How a Zeeman field on C5 polarizes the rest of isocytosine

Isocytosine, C₄H₅N₃O, has the SMILES Nc1nccc(=O)[nH]1, whose order numbers its heavy atoms. It is held planar, with these (y, z) in Å: N1 (−0.98, 2.07), C2 (−0.28, 0.91), N3 (1.04, 0.95), C4 (1.67, −0.25), C5 (1.06, −1.48), C6 (−0.38, −1.56), O7 (−1.10, −2.55), N8 (−0.98, −0.27), H on N1 (−1.99, 2.11), H on N1 (−0.46, 2.93). The other hydrogens lie on the outer bisectors, with C–H = 1.09 Å and N–H = 1.01 Å. Ĥ is the Coulomb Hamiltonian of 10 π electrons (48 more are frozen) in 8 orbitals: π₁² π₂² π₃² π₄² π₅² of Hartree–Fock (RHF) in cc-pVDZ, and the 3 virtual π combinations closest to the STO-3G space. Its rounded integrals define a finite-basis problem, not the continuum one. Energies are in Eh, with totals counted from E(RHF) = −392.650 Eh. The Fock levels are π₁ −0.635 (30% on N8), π₂ −0.538 (30% on O7), π₃ −0.460 (31% on N3), π₄ −0.431 (46% on N8), π₅ −0.316 (41% on C5), π₆ 0.199 (36% on C4), π₇ 0.255 (30% on C2) and π₈ 0.425. Percentages are uncertified weights of orbitals on atoms and, below, of vectors in excitations i → a of the RHF determinant (only the largest are listed).

ψ is the lowest of 1176 ¹A′ states (in Cs), with energy E₀. Let O_b be the π spin S_z on atom b, in Löwdin-orthogonalized projections of the valence STO-3G functions. Adding −εO_a to Ĥ, where a is C5, changes ⟨O_b⟩ by εR_b to first order. Bound R_b, first when b is C6. Bounds are rounded outwards. Widths are taken from the printed bounds; other table entries, intermediate steps and diagnostics use unrounded values.

As an exception, the self-response's ratio to the uncoupled one comes from the printed numbers. Its range is rounded outwards.

R_b = 2⟨f|K⁻¹|g⟩, where K = Ĥ − E₀, and f and g are O_aψ and O_bψ, both triplets. An untimed diagonalization, then verified, supplies ψ and the gap in K ⪰ Δ for each symmetry in which f has a part:
symmetry | states | lowest state | Δ | f consists of | ‖f‖ | ‖g‖ | ⟨f, g⟩
³A′ | 1512 | 78% π₅ → π₆ | 0.199 | 33% π₅ → π₈ and 25% π₅ → π₆ | 0.3905 | 0.3782 | −0.024

For any x and y, with residuals r = f − Kx and s = g − Ky, J = ⟨f, y⟩ + ⟨x, s⟩ is off by ⟨r|K⁻¹|s⟩. As ‖2K⁻¹ − 1/Δ‖ ≤ 1/Δ, R_b lies in 2J + (⟨r, s⟩ ± ‖r‖‖s‖)/Δ (Barnsley–Robinson). With x = y = 0 this is (−0.02398 ± 0.3905×0.3782)/0.199 ≈ [−0.87, 0.63]. Taking x = f/ω, with f's mean excitation energy ω = 0.290, and y likewise, gives −0.0688 + (−0.009406 ± 0.1777×0.1129)/0.199 ≈ [−0.22, −0.01]. Later rows make J stationary in larger spaces: the span of O_cψ over all atoms c, or excitations of the determinant. Widths are relative to the uncertified R_b = −0.104.
x and y | dimension | ms | 2J | centre shift | ± | R_b | relative width | R_a
x = y = 0 | 0 | 8 | 0 | −0.12 | 0.742 | [−0.87, 0.63] | 1440% | [0.00, 1.54]
x ∝ f, y ∝ g | 1 | 11 | −0.069 | −0.047 | 0.101 | [−0.22, −0.01] | 202% | [1.05, 1.37]
span of all O_cψ | 7 | 11 | −0.093 | −0.018 | 0.061 | [−0.18, −0.04] | 135% | [1.11, 1.36]
singles | 15 | 21 | −0.083 | −0.054 | 0.45 | [−0.59, 0.32] | 875% | [0.93, 2.19]
up to doubles | 150 | 21 | −0.083 | −0.06 | 0.424 | [−0.57, 0.29] | 827% | [1.00, 2.20]
up to triples | 600 | 29 | −0.1034 | −0.0036 | 0.0275 | [−0.135, −0.079] | 54% | [1.206, 1.290]
up to quadruples | 1170 | 60 | −0.1037 | −0.0023 | 0.0134 | [−0.120, −0.092] | 27% | [1.211, 1.252]
up to quintuples | 1467 | 88 | −0.1040509 | −0.0000006 | 0.0000159 | [−0.104068, −0.104035] | 0.032% | [1.214957, 1.215022]

The 7 vectors made from the correlated ψ give an interval 6.1 times narrower than the 150 excitations of the determinant.

For all atoms, beside the uncertified sum over uncoupled RHF orbitals:
b | bonds from C5 | ⟨f, g⟩ | uncoupled | x ∝ f, y ∝ g | span of all O_cψ | up to quintuples | first of all the trial spaces to fix the sign
C5 | 0 | 0.1525 | 0.353 | [1.05, 1.37] | [1.11, 1.36] | [1.214957, 1.215022] | x ∝ f, y ∝ g
C4 | 1 | −0.1132 | −0.229 | [−1.09, −0.80] | [−1.09, −0.86] | [−0.961486, −0.961437] | x ∝ f, y ∝ g
C6 | 1 | −0.0240 | −0.044 | [−0.22, −0.01] | [−0.18, −0.04] | [−0.104068, −0.104035] | x ∝ f, y ∝ g
N3 | 2 | 0.0023 | −0.013 | [−0.04, 0.20] | [−0.01, 0.18] | [0.078514, 0.078591] | up to triples
O7 | 2 | −0.0027 | −0.014 | [−0.07, 0.11] | [−0.04, 0.08] | [0.022035, 0.022083] | up to quadruples
N8 | 2 | 0.0027 | 0.0002 | [−0.04, 0.13] | [−0.03, 0.12] | [0.037233, 0.037282] | up to triples
C2 | 3 | −0.0139 | −0.040 | [−0.32, −0.09] | [−0.32, −0.14] | [−0.22543, −0.22531] | x ∝ f, y ∝ g
N1 | 4 | −0.0037 | −0.014 | [−0.096, −0.011] | [−0.090, −0.037] | [−0.061998, −0.061948] | x ∝ f, y ∝ g

Alternation of the sign with the number of bonds provably fails at N1. The uncoupled estimate has the wrong sign at N3 and O7. By the best bounds on R_a, the self-response is 3.44 to 3.45 times the uncoupled one.